Masses 1, 4 and 10 with charges 2, 1 and 1 in a 3D trap, at coupling 0.2

In the 3D continuum (ħ = 1), with no exchange symmetry imposed,
H = p₁²/2 + p₂²/8 + p₃²/20 + r₁² + r₂²/2 + r₃²/2 + 0.4/r₁₂ + 0.4/r₁₃ + 0.2/r₂₃.
Bound the lowest energy E.

Final and intermediate bounds are rounded outwards (lower ones down, upper ones up), with their coefficients rounded in the safe direction. Gaps come from the printed bounds.

1. No repulsion. Dropping the positive repulsion leaves independent oscillators, so E ≥ (3/2)(√2 + 1/2 + √10/10) ≥ 3.345.

2. Tangents. By convexity in r², g/r ≥ 3g/(2d) − gr²/(2d³):
d = 1.5: 0.4/r₁₂ ≥ 0.4 − 0.119r₁₂²/2
d = 1.3: 0.4/r₁₃ ≥ 0.4615 − 0.183r₁₃²/2
d = 1.2: 0.2/r₂₃ ≥ 0.25 − 0.116r₂₃²/2
The potential is then at least 1.1115 + Σ Kᵢⱼrᵢ·rⱼ/2, with K = [1.698, 0.119, 0.183; 0.119, 0.765, 0.116; 0.183, 0.116, 0.701].

3. A sum of squares. For symmetric B and the mass matrix M, Σ ‖(∇ⱼ + (Br)ⱼ)ψ‖²/(2mⱼ) ≥ 0 says that the kinetic energy plus r·BM⁻¹Br/2 is at least (3/2)Σ Bᵢᵢ/mᵢ. B = [1.29, 0.07, 0.12; 0.07, 1.72, 0.16; 0.12, 0.16, 2.57] leaves
K − BM⁻¹B = [0.031235, −0.00332, −0.00544; −0.00332, 0.01794, −0.00232; −0.00544, −0.00232, 0.01971],
which is diagonally dominant, hence nonnegative. Dropping it, E ≥ 1.1115 + (3/2)(1.29 + 1.72/4 + 2.57/10) = 4.077.

4. A Gaussian trial state. In exp(−r·Cr/20), ⟨pᵢ²⟩ = 0.15Cᵢᵢ, and each Cartesian component has the covariance 5C⁻¹. A component of rᵢⱼ has the variance σ² = 5(C⁻¹ᵢᵢ + C⁻¹ⱼⱼ − 2C⁻¹ᵢⱼ), and ⟨1/rᵢⱼ⟩ = √(2/π)/σ. Take C = [13, 1, 1; 1, 17, 2; 1, 2, 25], whose leading minors are 13, 220, 5435, with C⁻¹ = [421, −23, −15; −23, 324, −25; −15, −25, 220]/5435.
Kinetic energy: 0.075(13 + 17/4 + 25/10) ≤ 1.4813
Trap: (15/2)(2·421 + 324 + 220)/5435 ≤ 1.9127
Repulsion: √(2174/π)·(0.4/√791 + 0.4/√671 + 0.2/√594) ≤ 0.9963
So E ≤ 1.4813 + 1.9127 + 0.9963 ≤ 4.391.

Result: 4.077 ≤ E ≤ 4.391. The gap is 30.0% of the trial energy's rise above step 1, 1.046.

Second case. With no exchange symmetry imposed,
H = p₁²/2 + p₂²/8 + p₃²/20 + r₁² + r₂²/2 + r₃²/2 + 1/r₁₂ + 1/r₁₃ + 0.5/r₂₃.

1. No repulsion. As in the last case.

2. Tangents. By convexity in r², g/r ≥ 3g/(2d) − gr²/(2d³):
d = 1.6: 1/r₁₂ ≥ 0.9375 − 0.245r₁₂²/2
d = 1.5: 1/r₁₃ ≥ 1 − 0.297r₁₃²/2
d = 1.4: 0.5/r₂₃ ≥ 0.5357 − 0.183r₂₃²/2
The potential is then at least 2.4732 + Σ Kᵢⱼrᵢ·rⱼ/2, with K = [1.458, 0.245, 0.297; 0.245, 0.572, 0.183; 0.297, 0.183, 0.52].

3. A sum of squares. B = [1.19, 0.15, 0.2; 0.15, 1.44, 0.27; 0.2, 0.27, 2.1] leaves
K − BM⁻¹B = [0.032275, 0.0071, 0.006875; 0.0071, 0.02381, −0.0009; 0.006875, −0.0009, 0.020775],
which is diagonally dominant, hence nonnegative. Dropping it, E ≥ 2.4732 + (3/2)(1.19 + 1.44/4 + 2.1/10) ≥ 5.113.

4. A Gaussian trial state. Take C = [12, 2, 3; 2, 14, 3; 3, 3, 19], whose leading minors are 12, 164, 2918, with C⁻¹ = [257, −29, −36; −29, 219, −30; −36, −30, 164]/2918.
Kinetic energy: 0.075(12 + 14/4 + 19/10) = 1.305
Trap: (15/2)(2·257 + 219 + 164)/2918 ≤ 2.3056
Repulsion: √(1167.2/π)·(1/√534 + 1/√493 + 0.5/√443) ≤ 2.1602
So E ≤ 1.305 + 2.3056 + 2.1602 ≤ 5.771.

Result: 5.113 ≤ E ≤ 5.771. The gap is 27.1% of the trial energy's rise above step 1, 2.426.

Third case. With no exchange symmetry imposed,
H = p₁²/2 + p₂²/8 + p₃²/20 + r₁² + r₂²/2 + r₃²/2 + 2/r₁₂ + 2/r₁₃ + 1/r₂₃.

1. No repulsion. As in the last case.

2. Tangents. By convexity in r², g/r ≥ 3g/(2d) − gr²/(2d³):
d = 1.8: 2/r₁₂ ≥ 1.6666 − 0.343r₁₂²/2
d = 1.7: 2/r₁₃ ≥ 1.7647 − 0.408r₁₃²/2
d = 1.7: 1/r₂₃ ≥ 0.8823 − 0.204r₂₃²/2
The potential is then at least 4.3136 + Σ Kᵢⱼrᵢ·rⱼ/2, with K = [1.249, 0.343, 0.408; 0.343, 0.453, 0.204; 0.408, 0.204, 0.388].

3. A sum of squares. B = [1.1, 0.24, 0.31; 0.24, 1.23, 0.28; 0.31, 0.28, 1.63] leaves
K − BM⁻¹B = [0.01499, −0.00348, −0.00033; −0.00348, 0.009335, −0.00214; −0.00033, −0.00214, 0.00661],
which is diagonally dominant, hence nonnegative. Dropping it, E ≥ 4.3136 + (3/2)(1.1 + 1.23/4 + 1.63/10) ≥ 6.669.

4. A Gaussian trial state. Take C = [11, 3, 3; 3, 11, 3; 3, 3, 14], whose leading minors are 11, 112, 1424, with C⁻¹ = [145, −33, −24; −33, 145, −24; −24, −24, 112]/1424.
Kinetic energy: 0.075(11 + 11/4 + 14/10) ≤ 1.1363
Trap: (15/2)(2·145 + 145 + 112)/1424 ≤ 2.8810
Repulsion: √(569.6/π)·(2/√356 + 2/√305 + 1/√305) ≤ 3.7404
So E ≤ 1.1363 + 2.8810 + 3.7404 ≤ 7.758.

Result: 6.669 ≤ E ≤ 7.758. The gap is 24.7% of the trial energy's rise above step 1, 4.413.